Ground state of a quantum graph with two independent loops and five Dirichlet ends

The wires are AB, AC, AD, BI, CE, DF, DG, EH, EL, GI, HJ, HK, JL, JM, BO, CO, GO, IO, LO of length 1. On each, the Hamiltonian is −d²/dx². At an end marked O, ψ = 0. At the vertices A to M, ψ is continuous and its outgoing slopes add up to zero. Bound the lowest level λ₁.

Bounds are rounded outwards (lower ones down, upper ones up), and the tabulated energies are rounded up. Gaps come from the printed bounds.

The total length is 19, and cutting DF, HK or JM would isolate a part from O, so rearrangement onto an interval with one free end gives λ₁ ≥ π²/1444 ≥ 0.00683.

The torsion function w solves −w″ = 1. Its vertex values, named after the vertices, obey Σ(own − neighbour's)/ℓ = Σℓ/2, summed over a vertex's wires, of lengths ℓ:

6A − 2B − 2C − 2D = 3
−2A + 6B − 2I = 3
−2A + 6C − 2E = 3
−2A + 6D − 2F − 2G = 3
−2C + 6E − 2H − 2L = 3
−2D + 2F = 1
−2D + 6G − 2I = 3
−2E + 6H − 2J − 2K = 3
−2B − 2G + 6I = 3
−2H + 6J − 2L − 2M = 3
−2H + 2K = 1
−2E − 2J + 6L = 3
−2J + 2M = 1

So (A, B, C, D, E, F, G, H, I, J, K, L, M) = (508, 324, 473, 544, 728, 605, 336, 929, 281, 886, 990, 599, 947)/122.

wire | ℓ | w, with x from the first end | maximum | ∫w | ∫w²
AB | 1 | 254/61 − 123x/122 − x²/2 | 4.164 at A | 3.4932 | 12.393
AC | 1 | 254/61 + 13x/61 − x²/2 | 4.187 at x = 13/61 | 4.1038 | 16.850
AD | 1 | 254/61 + 97x/122 − x²/2 | 4.480 at x = 97/122 | 4.3948 | 19.323
BI | 1 | 162/61 + 9x/61 − x²/2 | 2.667 at x = 9/61 | 2.5628 | 6.580
CE | 1 | 473/122 + 158x/61 − x²/2 | 5.967 at E | 5.0055 | 25.420
DF | 1 | 272/61 + x − x²/2 | 4.959 at F | 4.7923 | 22.989
DG | 1 | 272/61 − 147x/122 − x²/2 | 4.459 at D | 3.6899 | 13.859
EH | 1 | 364/61 + 131x/61 − x²/2 | 7.615 at H | 6.8743 | 47.484
EL | 1 | 364/61 − 34x/61 − x²/2 | 5.967 at E | 5.5219 | 30.585
GI | 1 | 168/61 + 3x/61 − x²/2 | 2.755 at x = 3/61 | 2.6120 | 6.841
HJ | 1 | 929/122 + 9x/61 − x²/2 | 7.626 at x = 9/61 | 7.5219 | 56.590
HK | 1 | 929/122 + x − x²/2 | 8.115 at K | 7.9481 | 63.194
JL | 1 | 443/61 − 113x/61 − x²/2 | 7.262 at J | 6.1694 | 38.524
JM | 1 | 443/61 + x − x²/2 | 7.762 at M | 7.5956 | 57.716
BO | 1 | 162/61 − 263x/122 − x²/2 | 2.656 at B | 1.4112 | 2.581
CO | 1 | 473/122 − 206x/61 − x²/2 | 3.877 at C | 2.0219 | 5.342
GO | 1 | 168/61 − 275x/122 − x²/2 | 2.754 at G | 1.4604 | 2.766
IO | 1 | 281/122 − 110x/61 − x²/2 | 2.303 at I | 1.2350 | 1.969
LO | 1 | 599/122 − 269x/61 − x²/2 | 4.910 at L | 2.5383 | 8.453

For a positive function, the least value of −w″/w is a lower bound (Barta), so λ₁ ≥ 1/max w ≥ 0.1232. As a trial state, w gives λ₁ ≤ ∫w/∫w² ≈ 80.952/439.46, at most 0.1843.

Grounding one more vertex (ψ = 0 there) gives a lowest level of at most λ₂. The new torsion function peaks at 93/13 for A, 7.778 for B, 6 for C, 7.624 for D, 4.159 for E, 55/7 for F, 7.881 for G, 4.401 for H, 7.942 for I, 4.499 for J, 4.618 for K, 4.504 for L and 4.892 for M. With E grounded it has A = 120/41, B = 88/41, C = 121/82, D = 150/41, F = 341/82, G = 98/41, H = 5/2, I = 165/82, J = 3, K = 3, L = 3/2, M = 7/2 and peaks at F, so Barta gives λ₂ ≥ 0.240.

The energy of w is 80.952/439.46 ≈ 0.18421, and its variance is 19/439.46 − 0.18421² ≈ 0.009302. Temple's bound is 0.18421 − 0.009302/(0.24 − 0.18421), so λ₁ ≥ 0.0174, no better than Barta's 0.1232. Each further step solves −v″ = w and replaces w by v. The table gives its energy and variance, and Temple's bound both with λ₂ ≥ 0.24 and with λ₂ ≥ 0.359, which an exact count of levels proves.

step | upper | variance | lower, with 0.24 | with 0.359 | smaller gap/upper | time so far
1 | 0.18421 | 0.009302 | 0.0174 | 0.1309 | 29% | <1 ms
2 | 0.16809 | 0.000800 | 0.1569 | 0.1638 | 2.6% | 4 ms
3 | 0.164943 | 0.000163 | 0.16277 | 0.16410 | 0.51% | 7 ms
4 | 0.1642841 | 3.4×10⁻⁵ | 0.16383 | 0.16410 | 0.11% | 10 ms

With the bound on λ₂ at 2.19 times the last energy, this converges slowly. On a wire of length ℓ, a solution of energy k² is fixed by its end values, which allows an exact count. The number of levels below k² is Σ⌊kℓ/π⌋ plus the number of negative Gaussian pivots of the vertex matrix with diagonal Σ cot kℓ and off-diagonals −1/sin kℓ.

Here every kℓ is below π, so only the pivots count.

k | pivots, A to M | count
0.4051 | 7.00, 6.08, 5.94, 5.75, 5.88, 1.20, 4.81, 5.89, 4.03, 5.90, 1.03, 3.07, 5.7×10⁻⁵ | 0
0.4052 | 6.99, 6.07, 5.93, 5.75, 5.87, 1.20, 4.81, 5.89, 4.03, 5.90, 1.03, 3.07, −0.00099 | 1

The count alone gives 0.164106 ≤ λ₁ ≤ 0.164188.